Temple's inequality for two bosons and an impurity on a tetrahedron

The bonds ⟨ij⟩ are 1–2, 1–3, 1–4, 2–3, 2–4, 3–4. Two bosons hop with amplitude −t and an impurity with −t′. Two bosons on one site have energy U, and each boson on the impurity's site adds V. Enclose the lowest eigenvalue E₀ for
  (a) t = 2; t′ = 1; U = −4; V = 3
  (b) t = 3; t′ = 4; U = 8; V = 2
  (c) t = 1; t′ = 3; U = 6; V = 1

Bounds on energies and overlaps are rounded outwards (lower ones down, upper ones up). Percentages come from the rounded numbers as printed.

(a) Let ψ depend on the particles' sites, in the order named. No off-diagonal element is positive, so by Perron–Frobenius some ground state is nonnegative and has every symmetry. Up to the site permutations (1 2 3 4) and (1 2), and exchanging the bosons, the amplitudes (with their weights) are ψ₁ on [1,1,1] (4), ψ₂ on [1,1,2] (12), ψ₃ on [1,2,1] (24), ψ₄ on [1,2,3] (24). The weight w counts the configurations that share an amplitude. H is symmetric for the squared norm Σ wψ², and ⟨H⟩ = Σ wψ(Hψ)/Σ wψ². On the amplitudes, H acts as
  (Hψ)₁ = 2ψ₁ − 3ψ₂ − 12ψ₃
  (Hψ)₂ = −ψ₁ − 6ψ₂ − 4ψ₃ − 8ψ₄
  (Hψ)₃ = −2ψ₁ − 2ψ₂ − 2ψ₃ − 6ψ₄
  (Hψ)₄ = −4ψ₂ − 6ψ₃ − 5ψ₄

Delete row and column 4. What is left maps (5, 5, 3) to (−41, −47, −26), so none of its levels is below the smallest entry-by-entry ratio of the second vector to the first (Barta). By interlacing, the second level of these equations is at least β = −47/5. Then ⟨(H − E₀)(H − β)⟩ ≥ 0 gives E₀ ≥ ⟨H⟩ − σ²/(β − ⟨H⟩), for a state of variance σ² with ⟨H⟩ < β (Temple), while E₀ ≤ ⟨H⟩.

ψ = (2, 4, 2, 3) has Hψ = (−32, −58, −34, −43), and
  ⟨ψ|ψ⟩ = 16 + 192 + 96 + 216 = 520
  ⟨ψ|Hψ⟩ = −256 − 2784 − 1632 − 3096 = −7768
  ⟨Hψ|Hψ⟩ = 4096 + 40368 + 27744 + 44376 = 116584
So ⟨H⟩ = −7768/520 = −971/65 ≤ −14.9384 and σ² = 116584/520 − (7768/520)² ≈ 1.0424. In terms of the three sums, Temple's bound is (β⟨ψ|Hψ⟩ − ⟨Hψ|Hψ⟩)/(β⟨ψ|ψ⟩ − ⟨ψ|Hψ⟩), so E₀ ≥ [−(47/5)·(−7768) − 116584]/[−(47/5)·520 + 7768] = −2269/150 ≥ −15.1267.

ψ = (7, 12, 7, 9) has Hψ = (−106, −179, −106, −135), and
  ⟨ψ|ψ⟩ = 196 + 1728 + 1176 + 1944 = 5044
  ⟨ψ|Hψ⟩ = −2968 − 25776 − 17808 − 29160 = −75712
  ⟨Hψ|Hψ⟩ = 44944 + 384492 + 269664 + 437400 = 1136500
So ⟨H⟩ = −75712/5044 = −1456/97 ≤ −15.0103 and σ² = 1136500/5044 − (75712/5044)² ≈ 0.0078. Then E₀ ≥ [−(47/5)·(−75712) − 1136500]/[−(47/5)·5044 + 75712] ≥ −15.0118. This state's squared overlap with the ground state is at least (β − ⟨H⟩)/(β − E₀) (Eckart), and so by the lower bound at least 0.999.

Hence −15.0118 ≤ E₀ ≤ −15.0103, a gap of 0.014% of the trial energy's depth below the best unsymmetrized configuration (at −4). Numerically (uncertified) E₀ ≈ −15.01092, so the lower bound has 59% of the slack.

(b) Now
  (Hψ)₁ = 12ψ₁ − 12ψ₂ − 18ψ₃
  (Hψ)₂ = −4ψ₁ − 6ψ₃ − 12ψ₄
  (Hψ)₃ = −3ψ₁ − 3ψ₂ − 8ψ₃ − 14ψ₄
  (Hψ)₄ = −6ψ₂ − 14ψ₃ − 10ψ₄

Delete row and column 4. What is left maps (5, 3, 4) to (−48, −44, −56), so β = −44/3.

ψ = (3, 3, 4, 4) has Hψ = (−72, −84, −106, −114), and
  ⟨ψ|ψ⟩ = 36 + 108 + 384 + 384 = 912
  ⟨ψ|Hψ⟩ = −864 − 3024 − 10176 − 10944 = −25008
  ⟨Hψ|Hψ⟩ = 20736 + 84672 + 269664 + 311904 = 686976
So ⟨H⟩ = −25008/912 = −521/19 ≤ −27.4210 and σ² = 686976/912 − (25008/912)² ≈ 1.3490. Then E₀ ≥ [−(44/3)·(−25008) − 686976]/[−(44/3)·912 + 25008] ≥ −27.5269.

ψ = (10, 11, 14, 15) has Hψ = (−264, −304, −385, −412), and
  ⟨ψ|ψ⟩ = 400 + 1452 + 4704 + 5400 = 11956
  ⟨ψ|Hψ⟩ = −10560 − 40128 − 129360 − 148320 = −328368
  ⟨Hψ|Hψ⟩ = 278784 + 1108992 + 3557400 + 4073856 = 9019032
So ⟨H⟩ = −328368/11956 ≤ −27.4647 and σ² = 9019032/11956 − (328368/11956)² ≈ 0.0420. Then E₀ ≥ [−(44/3)·(−328368) − 9019032]/[−(44/3)·11956 + 328368] ≥ −27.4680. This state's squared overlap with the ground state is at least 0.999.

Hence −27.4680 ≤ E₀ ≤ −27.4647, a gap of 0.012% of the trial energy's depth below the best unsymmetrized configuration (at 0). Numerically E₀ ≈ −27.46570, so the lower bound has 70% of the slack.

(c) Now
  (Hψ)₁ = 8ψ₁ − 9ψ₂ − 6ψ₃
  (Hψ)₂ = −3ψ₁ − 2ψ₃ − 4ψ₄
  (Hψ)₃ = −ψ₁ − ψ₂ − 4ψ₃ − 8ψ₄
  (Hψ)₄ = −2ψ₂ − 8ψ₃ − 5ψ₄

Delete row and column 4. What is left maps (5, 4, 4) to (−20, −23, −25), so β = −25/4.

ψ = (1, 1, 2, 2) has Hψ = (−13, −15, −26, −28), and
  ⟨ψ|ψ⟩ = 4 + 12 + 96 + 96 = 208
  ⟨ψ|Hψ⟩ = −52 − 180 − 1248 − 1344 = −2824
  ⟨Hψ|Hψ⟩ = 676 + 2700 + 16224 + 18816 = 38416
So ⟨H⟩ = −2824/208 = −353/26 ≤ −13.5769 and σ² = 38416/208 − (2824/208)² ≈ 0.3595. Then E₀ ≥ [−(25/4)·(−2824) − 38416]/[−(25/4)·208 + 2824] = −3461/254 ≥ −13.6260.

ψ = (7, 8, 14, 15) has Hψ = (−100, −109, −191, −203), and
  ⟨ψ|ψ⟩ = 196 + 768 + 4704 + 5400 = 11068
  ⟨ψ|Hψ⟩ = −2800 − 10464 − 64176 − 73080 = −150520
  ⟨Hψ|Hψ⟩ = 40000 + 142572 + 875544 + 989016 = 2047132
So ⟨H⟩ = −150520/11068 ≤ −13.5995 and σ² = 2047132/11068 − (150520/11068)² ≈ 0.0113. Then E₀ ≥ [−(25/4)·(−150520) − 2047132]/[−(25/4)·11068 + 150520] ≥ −13.6012. This state's squared overlap with the ground state is at least 0.999.

Hence −13.6012 ≤ E₀ ≤ −13.5995, a gap of 0.013% of the trial energy's depth below the best unsymmetrized configuration (at 0). Numerically E₀ ≈ −13.60022, so the lower bound has 58% of the slack.